An electron in a hard sphere with a tetrahedral field

In atomic units and without spin, H = ½p² + 20(x²z − y²z) in the continuum ball r < 1, with ψ = 0 at its wall. Enclose E, the lowest level with L_z ≡ 1 mod 2 and odd parity in y. Levels are counted within that sector.

Bounds are rounded outwards (lower ones and floors down, upper ones up). Gaps come from the printed numbers.

Split off U = 20(x²z − y²z), which is at least −7.7 in the ball. The rest separates, and local energies bound its first levels:
level | orbital (m) | at least | with U = −7.7
1 | 2p (1) | 10.09 | 2.39
2 | 3d (1) | 16.60 | 8.90
3 | 4f (1) | 24.41 | 16.71

Try f = r(1 − r)Y(1, 1), where Y(ℓ, m) are normalized spherical harmonics with Condon–Shortley signs, taken real and going as sin mφ.
  (x²z − y²z)Y(1, 1) = r³[−(2√5/35)Y(2, 1) + (√210/105)Y(4, 3) + (√30/105)Y(4, 1)], and ⟨r³⟩ = 7/24.
With ⟨½p²⟩ = 21/2, E ≤ 10.5, and the variance is 31.61. Temple's bound E ≥ ⟨H⟩ − variance/(ρ − ⟨H⟩) needs a floor ρ under level 2 but above ⟨H⟩, and 8.90 is too low.

To raise it, replace U by sU − 7.7(1 − s), so that every level rises with s. A floor ρ for one level then stays valid at larger s. There, each negative root of (H − ρ)v = μ(H − ρ)²v in a basis gives a floor ρ + 1/μ for one of the levels below (Lehmann). With 308 polynomials, and each s chosen beforehand from their Ritz values:
s | floor used | new floors, from level 1 | seconds, given the matrices
0.95 | 16.71 for level 3 | 9.60, 16.15 | 0.2
With ρ = 16.15 as the floor for level 2, the single function f gives about 10.500 − 31.61/5.65, so E ≥ 4.9. Two orthogonal functions, each normalized, do better:
function | row of H | row of H² | coefficient
r(1 − r)Y(1, 1) | 10.5000, 2.7111 | 141.865, 218.744 | 20
r(1 − r)(r − 5/8)Y(1, 1) | 2.7111, 32.7000 | 218.744, 1598.653 | −3
That mixture has ⟨H⟩ ≈ 4168.968/409 ≈ 10.1931, ⟨H²⟩ ≈ 44884.597/409 ≈ 109.742 and variance 5.84, so 9.21 ≤ E ≤ 10.20.

Lehmann's lower bound is Temple's for the best mixture. Here it and Ritz's upper bound use polynomials in r, x, y and z that vanish at the wall, and Δ ≈ 6.55 is the distance to level 2.
degree | functions | Lehmann from 16.15 | Ritz | gap/Δ | seconds, given the matrices
2 | 1 | 4.9 | 10.6 | 0.87 | 0.004
3 | 3 | 9.24 | 10.11 | 0.13 | 0.004
4 | 7 | 9.82 | 10.02 | 0.031 | 0.004
5 | 13 | 9.915 | 9.989 | 0.011 | 0.004
6 | 22 | 9.9794 | 9.9819 | 3.8e-4 | 0.004
8 | 50 | 9.98145 | 9.98169 | 3.7e-5 | 0.006
10 | 95 | 9.98167088 | 9.98167175 | 1.3e-7 | 0.01
The first floor, 8.90, is below E itself.

The best function has ⟨x²z − y²z⟩ ≈ −0.0114 (f has 0), and its largest weights are 0.98682 on Y(1, 1), 0.01168 on Y(2, 1), 0.00125 on Y(4, 3), 1.8e-4 on Y(4, 1) and 3.5e-5 on Y(3, 3) (uncertified).

Scaling the applied field:
factor | steps in s | level 2's floor before | after | lower | upper
0.1 | 1 | 15.83 | 16.60 | 10.0942 | 10.0943
0.3 | 1 | 14.29 | 16.60 | 10.0851 | 10.0852
0.7 | 1 | 11.21 | 16.57 | 10.0397 | 10.0398
1 | 1 | 8.90 | 16.15 | 9.9816 | 9.9817
1.3 | 2 | 6.59 | 16.48 | 9.9027 | 9.9028